Choosing N-representability conditions beyond P, Q and G: 5 electrons in 7 orbitals of CoB⁺ at 3.15 Å

CoB⁺, with its nuclei 3.15 Å apart along z. We keep 5 electrons in 7 localized ROHF/def2-TZVP orbitals of the doublet, and freeze the other 26. Filled in the mean field: 1 = s(B), 2 = dxy(Co). Half filled: 3 = pz(B). Empty: 4 = px(B), 5 = py(B), 6 = s(Co), 7 = dz²(Co).

H = Σ h_pq E_pq + ½ Σ (pq|rs)(E_pq E_rs − δ_qr E_ps), where E_pq = a_p†a_q + b_p†b_q, and a and b annihilate up and down electrons. Our bounds are for this finite model, defined by these rounded integrals, with h_pq = h_qp, (pq|rs) = (qp|rs) = (rs|pq) and all others zero. All energies are in millihartree.
h11 = −1882, h22 = −2069, h33 = −1636, h44 = −1608, h55 = −1608, h66 = −1417, h77 = −2084, h13 = 50, h16 = 49, h17 = −8, h36 = −14, h37 = 40, h67 = 24
(11|11) = 460, (11|22) = 179, (11|33) = 417, (11|44) = 448, (11|55) = 448, (11|66) = 199, (11|77) = 187, (22|22) = 887, (22|33) = 189, (22|44) = 161, (22|55) = 161, (22|66) = 352, (22|77) = 824, (33|33) = 427, (33|44) = 402, (33|55) = 402, (33|66) = 198, (33|77) = 198, (44|44) = 480, (44|55) = 430, (44|66) = 184, (44|77) = 168, (55|55) = 480, (55|66) = 184, (55|77) = 168, (66|66) = 269, (66|77) = 351, (77|77) = 914
(13|13) = 86, (14|14) = 91, (15|15) = 91, (16|16) = 15, (17|17) = 2, (23|23) = 1, (26|26) = 9, (27|27) = 40, (34|34) = 24, (35|35) = 24, (36|36) = 28, (37|37) = 5, (45|45) = 25, (46|46) = 4, (56|56) = 4, (67|67) = 8
(11|13) = −3, (11|16) = −44, (11|17) = −13, (11|36) = 64, (11|37) = 17, (11|67) = 12, (22|13) = −40, (22|16) = 13, (22|17) = 14, (22|36) = −49, (22|37) = −35, (22|67) = −27, (33|13) = 33, (33|16) = −23, (33|17) = −6, (33|36) = 62, (33|37) = 15, (33|67) = 11, (44|13) = 24, (44|16) = −39, (44|17) = −12, (44|36) = 64, (44|37) = 18, (44|67) = 11, (55|13) = 24, (55|16) = −39, (55|17) = −12, (55|36) = 64, (55|37) = 18, (55|67) = 11, (66|13) = −30, (66|17) = 3, (66|36) = −19, (66|37) = −10, (66|67) = −6, (77|13) = −43, (77|16) = 12, (77|17) = 17, (77|36) = −48, (77|37) = −40, (77|67) = −27
(12|26) = 1, (13|16) = 18, (13|17) = 4, (13|36) = 15, (13|37) = 6, (13|67) = −1, (14|34) = 15, (14|46) = −10, (14|47) = −4, (15|35) = 15, (15|56) = −10, (15|57) = −4, (16|17) = 5, (16|36) = −12, (16|37) = −4, (16|67) = −3, (17|36) = −4, (17|37) = −2, (23|26) = −2, (23|27) = −1, (26|27) = −4, (34|46) = 5, (34|47) = 1, (35|56) = 5, (35|57) = 1, (36|37) = 9, (36|67) = 5, (46|47) = 1, (56|57) = 1

How cheaply can we bound the energy E of the lowest doublet to within 0.7? The variational 2-RDM (two-electron reduced density matrix) lower bound, or bootstrap, is a semidefinite program. Its unknowns are the one- and two-body moments (expectation values), and it minimizes ⟨H⟩ under conditions that the true state meets. The moments that it finds, the minimizer, need not be those of any state. They can be taken real, and averaged over spin rotations and the changes of orbitals' signs that leave H unchanged. For an open shell, averaging over rotations makes the program smaller but the bound weaker. We start with the sum rules ⟨N⟩ = 5, ⟨E_pq N⟩ = 5⟨E_pq⟩ and ⟨S²⟩ = ¾, and with ⟨O†O⟩ ≥ 0 for every O that removes two electrons (the P condition), adds two (Q) or moves one (G). At each step we try further conditions, going on to larger ones, up to a limit, if none gains much. We shortlist them by their results, and from that list keep the cheapest that meets the target, or else the cheapest that gains at least two thirds as much as the best.

For orbital 1, say, n1 = E11, m1 = 2 − n1, q1 = n1 − 1, S1 is its spin, and z1, s1 and d1 project on zero, single and double occupation. A configuration lists the number of electrons in each orbital. The upper bound comes from a trial state, here the lowest doublet eigenvector, at −6482.55. Its main configurations, with their weights rounded down, are 2110001 92.6%, 0112001 2.2%, 0110201 2.2%, 2120000 1.3%, 2110010 0.53%, 1102001 0.20%. Numbers are computed in floating point unless they are called proved. Proved bounds are rounded outwards. Unproved energies and gains can be off by 1 in their last digit, as we round them so that they add up. Working uses the printed numbers, an expectation value given without working uses the unrounded moments, and a 0 may be a small number rounded.

Step 1. P, Q and G give −6494.50, which leaves a gap of 11.95. We show a few of the moments, rounded, in units of 10⁻⁴. We mostly pick ones that differ a lot from the trial state's, or that a test below depends on.
moment | meaning | trial state | minimizer
z1 | s(B) empty | 476 | 805
S1·S3 | spin correlation of s(B) and pz(B) | −4 | 255
S2·S3 | spin correlation of dxy(Co) and pz(B) | −4797 | −2930
S2·S4 | spin correlation of dxy(Co) and px(B) | 0 | −747
S2·S5 | spin correlation of dxy(Co) and py(B) | 0 | −747
E41² | a pair from s(B) to px(B) | −2968 | −3666
E51² | a pair from s(B) to py(B) | −2968 | −3666
Against the trial state, the minimizer changes the terms of H that move no electrons by +15.1. Among the others, it saves most on moving a pair from s(B) to px(B) (−6.4), then a pair from s(B) to py(B) (−6.4), then a pair from s(B) to pz(B) (−3.8).

To find the numbered tests, we scan thousands of simple inequalities at the minimizer, and pick a few that it breaks, favouring short ones with a large estimated gain.

(1) W = S1·S7 − 3 S1·S3 vanishes unless s(B) has an unpaired electron. If only orbital 7 has one too, W ≥ −¾, and if only 3 has, W ≥ −¾. If both have, W is −½ in the quartet and ½ ± ½√13 in the doublets. So, rounding down, W ≥ −(11/8) s1.
⟨(11/8) s1 + S1·S7 − 3 S1·S3⟩ = (11/8)(117) + (−539) − 3(255) ≈ −1143, which is impossible. The trial state gives 77.

(2) The spin of pz(B) can couple to s(B) only while that holds one electron, and S1·S3 is −¾ in a singlet and ¼ in a triplet. So S1·S3 ≤ ¼ s1.
⟨¼ s1 − S1·S3⟩ = ¼(117) − 255 ≈ −226, which is impossible. The trial state gives 22.2.

Erdahl's T1 condition is ⟨O†O + OO†⟩ ≥ 0 for any sum O of products of three annihilators. The three-body terms cancel. T2 is like T1, but for products of a creator followed by two annihilators. Braces limit O to some orbitals. Three sets in braces give the orbitals for each of O's three factors. Doublet or quartet limits O to that spin. We can ask that a few orbitals have a positive reduced density matrix, with only the electron numbers and spins that the other orbitals can complete. Its higher moments are new unknowns, shared with any other condition on those orbitals.
A condition's cost is its number of Lagrange multipliers: one for an equation or inequality, and r(r + 1)/2 for each spin block with r rows, which makes 3724 for P, Q and G. Its least eigenvalue is that of its matrix at the current minimizer, in the moments' units, with a row for each distinct product of operators. Its gain is the rise in the bound when we add it and solve again. A density matrix has a row for each allowed state. Higher moments are chosen to make the least eigenvalue as large as possible, even where kept conditions share them.
To search for good orbitals for a type of condition, we estimate the gains of many choices, solve with up to three of the most promising, and list the best. Other candidates may just take the orbitals of a numbered test. In all we solve with 12 conditions, and list 6.
condition | cost | least eigenvalue | gain
(1) alone | 1 | – | 1.13
density matrix of {1,3} | 15 | −136 | 2.02
(2) for every choice of orbitals | 42 | – | 1.33
T1 on {3,7}{3,7}{1,3,6} | 58 | −321 | 0.44
T2 on {1}†{1,3,6}{2,3,7} | 189 | −405 | 2.95
quartet T1 on {1,2,3,4,5,7} | 210 | −70 | 0.04
We keep the density matrix of {1,3}, and the gap falls to 9.93.

Step 2.
moment | meaning | trial state | minimizer
d4 | px(B) doubly occupied | 255 | 331
z1 | s(B) empty | 476 | 729
S2·S3 | spin correlation of dxy(Co) and pz(B) | −4797 | −2461
S2·S4 | spin correlation of dxy(Co) and px(B) | 0 | −883
E31² | a pair from s(B) to pz(B) | −3 | −596

(3) An odd number of electrons in dxy(Co) leaves a net spin. With Y = q2 and T = S2 + 2 S4, Y + 2Tz is odd, so its square is at least 1, and averaging over rotations gives 3Y² + 4T² ≥ 3.
⟨Y²⟩ = ⟨1 − s2⟩ = 10000 − 9955 = 45
⟨T²⟩ = ⟨¾ s2 + 3 s4 + 4 S2·S4⟩ = ¾(9955) + 3(571) + 4(−883) ≈ 5647
⟨3Y² + 4T² − 3⟩ = 3(45) + 4(5647) − 30000 = −7277, which is impossible. The trial state gives 0.

(4) The spin of s(B) can't pair fully with dxy(Co) and dz²(Co) at once. They have spin j ≤ 1, and its product with a spin ½ is at least −(j + 1)/2. So S1·(S2 + S7) ≥ −s1.
⟨s1 + S1·S2 + S1·S7⟩ = 88 + (−262) + (−438) = −612, which is impossible. The trial state gives 4.1.

We solve with 33 conditions, and list 12. From a long list like this one we also drop some at random, but never the best of all.
condition | cost | least eigenvalue | gain
(4) alone | 1 | – | 0.46
(3) alone | 1 | – | 0.09
density matrix of {1,3,6} | 104 | −12 | 1.18
(4) for every choice of orbitals | 105 | – | 0.96
T2 on {1}†{1,3,6}{2,3,7} | 189 | −255 | 1.30
quartet T1 on {1,2,3,4,5,7} | 210 | −94 | 0.16
T1 on {1,3,4,5} | 220 | −89 | 0.35
T2 on {4,5}†{4,5}{2,3,7} | 378 | −398 | 0.75
T1 on {1,3,4,5,7} | 875 | −207 | 0.61
density matrices of {1,3,4,5} and {1,3,6,7} | 1694 | −9.0 | 7.22
T1 on {1,4,6,7}{1,3,4,5,7}{3,4,5,6,7} | 2556 | −254 | 1.32
T1 on {1,3,4,5,6,7} | 2695 | −255 | 1.46
The last addition has raised the gain of quartet T1 on {1,2,3,4,5,7} from 0.04 to 0.16. We keep the density matrices of {1,3,4,5} and {1,3,6,7}, and the gap falls to 2.71.

Step 3.
moment | meaning | trial state | minimizer
S2·S3 | spin correlation of dxy(Co) and pz(B) | −4797 | −2227
S2·S4 | spin correlation of dxy(Co) and px(B) | 0 | −398
S2·S5 | spin correlation of dxy(Co) and py(B) | 0 | −398
S3·S7 | spin correlation of pz(B) and dz²(Co) | −4959 | −6178
E73 | an electron from pz(B) to dz²(Co) | −1340 | −1620

(5) Let T = S2 + S4 + S5, the spin of dxy(Co), px(B) and py(B), and X = s2 − s4 − s5. If just 2 is singly occupied, X = 1 and a spin is left over, so T² ≥ ¾. Otherwise X ≤ 0. So T² ≥ ¾X.
⟨T² − ¾X⟩ = ⟨(3/2) s4 + (3/2) s5 + 2 S2·S4 + 2 S2·S5 + 2 S4·S5⟩ = (3/2)(89) + (3/2)(89) + 2(−398) + 2(−398) + 2(11) = −1303, which is impossible. The trial state gives 0.

(6) Let T = S4 + S5, the spin of px(B) and py(B), and R = S − T. They must couple to spin ½, so T·S = ½(S² + T² − R²) is 0 if T² = 0, and otherwise has these ranges: T² = ¾, −¼ to ¾; T² = 2, −½ to 1. So T² + 3 T·S ≥ 0.
⟨T²⟩ = ⟨¾ s4 + ¾ s5 + 2 S4·S5⟩ = ¾(89) + ¾(89) + 2(11) = 155.5
⟨T·R⟩ = ⟨S1·S4 + S2·S4 + S3·S4 + S4·S6 + S4·S7 + S1·S5 + S2·S5 + S3·S5 + S5·S6 + S5·S7⟩ = 5 + (−398) + 0 + (−18) + (−161) + 5 + (−398) + 0 + (−18) + (−161) = −1144
With T·S = T² + T·R, ⟨T² + 3 T·S⟩ = ⟨4 T² + 3 T·R⟩ = 4(155.5) + 3(−1144) = −2810, which is impossible. The trial state gives 0.

T2′ extends T2 by letting each of its two squares add its own single annihilators, on any of the same orbitals, to O. Three-positivity is ⟨O†O⟩ ≥ 0 for every O with terms of degree one and three, with the three-body moments as new unknowns.
We solve with 15 conditions, and list 12.
condition | cost | least eigenvalue | gain
(6) for every choice of orbitals | 21 | – | 0.31
density matrix of {2,4,5} | 104 | −14 | 0.16
(5) for every choice of orbitals | 105 | – | 0.30
quartet T1 | 630 | −12 | 0.00
density matrix of {2,4,5,7} | 847 | −5.6 | 0.35
T2 on {3,4,5,7}†{2,7}{2,4,5} | 1200 | −511 | 0.55
T1 on {1,3,4,5,6,7} | 2695 | −5.2 | 0.01
T2′ on {2,3,4,5}†{2,7}{3,4,5,7} | 2891 | −690 | 0.58
three-positivity on {2,4,5,7} | 5732 | −122 | 0.32
all of T1 | 6958 | −575 | 0.31
T2 on {1,2,3,4,5,6}†{4,5,7}{1,2,3,6,7} | 18795 | −552 | 0.75
three-positivity on {2,3,4,5,7} | 21330 | −526 | 0.70
The last addition has cut the gain of T1 on {1,3,4,5,6,7} from 1.46 to 0.01. We keep T2 on {3,4,5,7}†{2,7}{2,4,5}, and the gap falls to 2.16.

Step 4.
moment | meaning | trial state | minimizer
q2 | excess electrons in dxy(Co) | 0 | −75
q3 | excess electrons in pz(B) | 115 | −205
S2·S3 | spin correlation of dxy(Co) and pz(B) | −4797 | −4085
S2·S4 | spin correlation of dxy(Co) and px(B) | 0 | −96
E73 | an electron from pz(B) to dz²(Co) | −1340 | −1516
Against the trial state, the minimizer changes the terms of H that move no electrons by +5.96. Among the others, it saves most on moving an electron from pz(B) to dz²(Co) (−1.63), then an electron from pz(B) to s(Co) (−1.39), then an electron from s(B) to s(Co) (−1.06).

(7) X = −q2 − q7, or 2 less the electrons in dxy(Co) and dz²(Co), takes integer values, so X² ≥ X.
⟨X⟩ = ⟨−q2 − q7⟩ = −(−75) − (−222) = 297
⟨X²⟩ = ⟨2 − s2 − s7 + 2 q2q7⟩ = 20000 − 9915 − 9760 + 2(−22) = 281
⟨½X(X − 1)⟩ = ½(281) − ½(297) = −8, which is impossible. The trial state gives 1.4. Mixing in 8/9.4 ≈ 85% of the trial state would repair it, so alone it can close at most that much of the gap.

(8) The spin of px(B) can't pair fully with dxy(Co) and dz²(Co) at once. They have spin j ≤ 1. So S4·(S2 + S7) ≥ −s4.
⟨s4 + S2·S4 + S4·S7⟩ = 135 + (−96) + (−96) = −57, which is impossible. The trial state gives 0.

We solve with 7 conditions, and list 6.
condition | cost | least eigenvalue | gain
(7) alone | 1 | – | 0.01
density matrix of {2,4,7} | 104 | −1.8 | 0.03
density matrix of {2,3,6,7} | 847 | −7.5 | 0.86
T2 on {1,2,3,4,6,7}†{1,3,6}{1,2,3,4,6,7} | 15831 | −108 | 0.36
T2 on {1,2,3,4,5,6}†{4,5,7}{1,2,3,6,7} | 18795 | −61 | 0.20
three-positivity on {1,3,4,5,6} | 21330 | −33 | 1.10
We keep the density matrix of {2,3,6,7}, and the gap falls to 1.30.

Step 5.
moment | meaning | trial state | minimizer
m1q2 | holes in s(B) times excess electrons in dxy(Co) | 0 | −150
S1·S2 | spin correlation of s(B) and dxy(Co) | −33 | −511
S2·S3 | spin correlation of dxy(Co) and pz(B) | −4797 | −4401
S2·S4 | spin correlation of dxy(Co) and px(B) | 0 | −73
E63 | an electron from pz(B) to s(Co) | −51 | −41

(9) Let T = S1 + S4, the spin of s(B) and px(B), and R = S − T. They must couple to spin ½, so T·S = ½(S² + T² − R²) is 0 if T² = 0, and otherwise has these ranges: T² = ¾, −¼ to ¾; T² = 2, −½ to 1. So T² + 3 T·S ≥ 0.
⟨T²⟩ = ⟨¾ s1 + ¾ s4 + 2 S1·S4⟩ = ¾(93) + ¾(104) + 2(3) ≈ 154
⟨T·R⟩ = ⟨S1·S2 + S1·S3 + S1·S5 + S1·S6 + S1·S7 + S2·S4 + S3·S4 + S4·S5 + S4·S6 + S4·S7⟩ = −511 + (−14) + 3 + 4 + (−27) + (−73) + 1 + 5 + (−3) + (−73) = −688
With T·S = T² + T·R, ⟨T² + 3 T·S⟩ = ⟨4 T² + 3 T·R⟩ = 4(154) + 3(−688) = −1448, which is impossible. The trial state gives 4.2.

(10) This tests the amplitude for moving an electron from s(B) to dz²(Co) with the T2 operators u = E12a2 and v = E72a2, writing (u,v) for ⟨u†v + vu†⟩.
(u,u) = ⟨½ − ½ q2 − ½ s2 + ½ m1q2⟩ = 5000 − ½(−62) − ½(9932) + ½(−150) = −10, which is already impossible
(v,v) = ⟨½ − ½ s2 − ½ q2q7⟩ = 5000 − ½(9932) − ½(−11) = 39.5
(u,v) = ⟨−½ E71q2⟩ = −½(−62) = 31
For O = 3u − v, (O,O) = 9(−10) + 39.5 − 6(31) = −236.5, which is impossible. The trial state gives 0.

condition | cost | least eigenvalue | gain
(9) alone | 1 | – | 0.05
(9) for every choice of orbitals | 21 | – | 0.07
(10) for every choice of orbitals | 210 | – | 0.09
T2 on {1,2,7} | 423 | −295 | 0.16
quartet T1 | 630 | −57 | 0.01
all of T1 | 6958 | −57 | 0.04
three-positivity on {1,3,4,5,6} | 21330 | −23 | 0.80
We keep three-positivity on {1,3,4,5,6}, and the gap falls to 0.50.

These five additions cost 25086, and meet the target. Leaving out each addition in turn would lose 0.00, 2.55, 0.09, 0.56 and 0.80. So T2 on {3,4,5,7}†{2,7}{2,4,5}, the costliest that the target can spare, could now be dropped, which would save 1200 and leave a gap of 0.59. For comparison, P, Q and G would leave 9.68 with all of T1 at a cost of 6958, or 0.55 with all of T2′ at a cost of 74781.

For the member of the multiplet with Sz = S, which S₊ annihilates, instead of the average over rotations, P, Q and G alone would cost 10675 and leave an energy gap of 10.08.

For the conditions that we kept, the Lagrange multipliers write H as a constant plus terms with nonnegative expectation values (a sum-of-squares certificate, too long to print). Rounding them and the trial state, checking in exact arithmetic and rounding the result outwards proves −6483.05 ≤ E ≤ −6482.55.
Evaluating the certificate in the trial state shows where the remaining gap is, rounded so as to add up: 0.01 in P, 0.21 in G, 0.13 in the density matrices of {1,3,4,5} and {1,3,6,7}, 0.01 in T2 on {3,4,5,7}†{2,7}{2,4,5}, 0.05 in the density matrix of {2,3,6,7} and 0.09 in three-positivity on {1,3,4,5,6}. The other conditions have under 0.01 each.